Two bosons on a ring with two barriers

Two bosons (ħ = m = 1) move in the continuum on a ring of circumference 8, with −4 ≤ x ≤ 4, in the potential v(x) = 2χ[−1.25, −0.75] + 0.5χ[0.5, 1.5], where χ is 1 on its interval and 0 elsewhere. They have the Gaussian repulsion w(r) = 4 exp(−r²) along the chord r = (8/π)|sin(πΔx/8)|. E is the lowest level without flux. What does a flux Φ of half a quantum do?

Bounds, including those on w and one-particle levels, are rounded outwards (lower ones down, upper ones up). Tabulated gaps come from the printed numbers.

The lowest one-particle levels are:
Φ | orbital | free wavenumber | energy to first order in v | certified at least
0 | 1 | 0 | 0 + 0.188 | 0.092
0 | 2, 3 | ±(1/4)π | 0.308 + 0.188 ± 0.066 | 0.415, 0.544
0 | 4, 5 | ±(1/2)π | 1.234 + 0.188 ± 0.152 | 1.266, 1.563
½ | 1, 2 | ±(1/8)π | 0.077 + 0.188 ± 0.138 | 0.108, 0.314
Dropping w gives E ≥ 2 × 0.092 = 0.184, and w ≥ w(8/π) ≥ 0.006 raises that to 0.190.

A preliminary trial state gives E ≤ 0.54. Bazley's inequality w ≥ P[P(w + c)⁻¹P]⁻¹P − c holds for any projection P and shift c > 0. If P keeps the orbital products with energy under the cutoff 0.54 + c, all others stay at or above 0.54, and a finite matrix gives the bound. For the orbitals (1,1) alone, ⟨w⟩ ≈ 1.320 would become 1/5.060 − 0.05 ≈ 0.148 at c = 0.05. The cutoff 0.59 keeps (1,1) and (1,2), where 1/(w + 0.05) ≈ [[5.060, −0.828], [−0.828, 2.806]]. From unrounded entries and orbital energies, H becomes [[0.342, 0.061], [0.061, 0.833]], which gives 0.334. The best trial state's main configurations in the first eight orbitals have these uncertified weights.
orbitals | energy | in that matrix's lowest state | in the best trial state
(1,1) | 2 × 0.092 = 0.184 | 0.9851 | 0.5464
(1,3) | 0.092 + 0.544 = 0.636 | left out | 0.2110
(2,2) | 2 × 0.415 = 0.830 | left out | 0.1799
(3,3) | 2 × 0.544 = 1.088 | left out | 0.0404
(1,2) | 0.092 + 0.415 = 0.507 | 0.0149 | 0.0197
(1,4) | 0.092 + 1.266 = 1.358 | left out | 0.0011
(2,3) | 0.415 + 0.544 = 0.959 | left out | 0.0004
all others | – | under 0.0005 | 0.0011

Rayleigh–Ritz gives upper bounds, and gaps are relative to w's effect, 0.354.
c | cutoff | states | lower | upper | gap | time
0.05 | 0.59 | 2 | 0.33 | 1.48 | 325% | 60 ms
1 | 1.54 | 7 | 0.5362 | 0.5412 | 1.4% | 60 ms
3 | 3.54 | 20 | 0.53790 | 0.53878 | 0.25% | 70 ms
10 | 10.54 | 55 | 0.538233 | 0.538292 | 0.017% | 90 ms
30 | 30.54 | 157 | 0.538240 | 0.538275 | 0.0099% | 0.12 s
So 0.538240 ≤ E ≤ 0.538275. Even without w, the enclosures of the orbital energies would leave a gap of 1.3×10⁻⁵. The trial state has ⟨w⟩ ≈ 0.0950 and largest natural occupations 1.440, 0.378, 0.182, under 0.001.

The same method encloses the other state.
state | bound without w | main orbitals and weight | lower | upper | minus E
lowest level at Φ = ½ | 0.216 | (1,1), 40% | 0.632602 | 0.632619 | [0.094327, 0.094379]
The flux raises the ground state by between 0.094327 and 0.094379.

Other repulsions give:
w | ground state at Φ = 0 | at Φ = ½ | shift
0.4 exp(−r²) | [0.29456, 0.29458] | [0.34585, 0.34587] | [0.05127, 0.05131]
exp(−r²) | [0.39261, 0.39264] | [0.46682, 0.46684] | [0.07418, 0.07423]
2 exp(−r²) | [0.47018, 0.47023] | [0.55911, 0.55913] | [0.08888, 0.08895]
6 exp(−r²) | [0.57733, 0.57737] | [0.67266, 0.67269] | [0.09529, 0.09536]